An electron around a charged core in a spherical shell: local-energy bounds

In effective atomic units, H = −½∇² + 1/r acts in the 3D continuum region 2 < r < 4, with ψ = 0 on both walls. Bound E, the lowest level with ℓ = 2, from both sides. Levels are counted within that sector.

Bounds, including intermediate ones, are rounded outwards (lower ones down, upper ones up). Gaps and shortfalls come from the printed numbers.

Since 1/r ≥ 0.25, and the lowest level without it is at least 1.58, E ≥ 1.830.

Put r = 2 + 2x and write the radial function as f(x)/r. On 0 < x < 1,
  Hf = [−(1 + 2x + x²)f″ + (10 + 4x)f]/(8 + 16x + 8x²).
The boundary conditions are f(0) = 0 and f(1) = 0. If f > 0 inside, E lies between the extremes of the local energy e = Hf/f (Barta). For e to stay finite, f needs f″(0) = 0 and f″(1) = 0.

Degree 4 allows:
  f = x(1 − x)(1 + x − x²) = x − 2x³ + x⁴,
  f′ = 1 − 6x² + 4x³,
  f″ = −12x + 12x²,
  (8 + 16x + 8x²)·Hf = 22x + 16x² − 32x³ − 10x⁴ + 4x⁵,
  e = (11 + 19x + 3x² − 2x³)/(4 + 12x + 8x² − 4x³ − 4x⁴).
Expand both polynomials in x^j(1 − x)^(4 − j):
j | numerator | denominator | ratio
0 | 11 | 4 | 2.75
1 | 63 | 28 | 2.25
2 | 126 | 68 | 1.85
3 | 105 | 64 | 1.64
4 | 31 | 16 | 1.94
The denominators are positive, so f has no other zero and e is a weighted mean of the ratios. Rows 3 and 0 prove 1.64 ≤ E ≤ 2.75.

Degree 8 does better:
  f = x(1 − x)(19 + 19x + 2x² − 21x³ − 5x⁴ + 10x⁵ − 2x⁶) = 19x − 17x³ − 23x⁴ + 16x⁵ + 15x⁶ − 12x⁷ + 2x⁸,
  f′ = 19 − 51x² − 92x³ + 80x⁴ + 90x⁵ − 84x⁶ + 16x⁷,
  f″ = −102x − 276x² + 320x³ + 450x⁴ − 504x⁵ + 112x⁶,
  (8 + 16x + 8x²)·Hf = 292x + 556x² + 164x³ − 1112x⁴ − 648x⁵ + 660x⁶ + 220x⁷ − 140x⁸ + 8x⁹,
  e = (73 + 212x + 253x² − 25x³ − 187x⁴ − 22x⁵ + 33x⁶ − 2x⁷)/(38 + 114x + 118x² + 4x³ − 90x⁴ − 42x⁵ + 26x⁶ + 12x⁷ − 4x⁸).
Expand both polynomials in x^j(1 − x)^(8 − j):
j | numerator | denominator | ratio
0 | 73 | 38 | 1.9211
1 | 796 | 418 | 1.9043
2 | 3781 | 1980 | 1.9096
3 | 10033 | 5234 | 1.9169
4 | 16013 | 8350 | 1.9177
5 | 15548 | 8116 | 1.9157
6 | 8886 | 4628 | 1.9201
7 | 2711 | 1408 | 1.9254
8 | 335 | 176 | 1.9034
Rows 8 and 7, rounded outwards, prove 1.9034 ≤ E ≤ 1.9255.

The next level in the sector is Δ ≈ 3.73 higher. Polynomials fitted to flatten e about a numerical solution's energy, checked exactly, give:
degree | lower | upper | gap/Δ | seconds
6 | 1.892 | 1.944 | 0.014 | 0.008
8 | 1.9152 | 1.9177 | 6.7e-4 | 0.01
10 | 1.916418 | 1.916439 | 5.6e-6 | 0.01
12 | 1.9164267 | 1.9164293 | 7.0e-7 | 0.02

At E ≈ 1.9164 the eigenfunction's series begins x − 0.889x³ − 1.33x⁴ + 1.34x⁵, and f/19 begins x − 0.895x³ − 1.21x⁴ + 0.842x⁵. The printed f of degree 8 has ⟨r⟩ ≈ 3.025, against 3.025 for the eigenfunction (both uncertified). Its bounds are 0.0059 Δ apart, while its mean energy is only 2.6e-7 Δ above E (from unrounded values). The comparison bound falls short of the best upper bound by 0.023 Δ (potential's minimum).

Local-energy bounds on the same level with ∂ψ/∂r = −σψ at r = 4:
σ | lower | upper
0 | 0.7234 | 0.7235
0.2 | 0.8459 | 0.8460
2 | 1.4128 | 1.4129
∞ (ψ = 0) | 1.9164 | 1.9165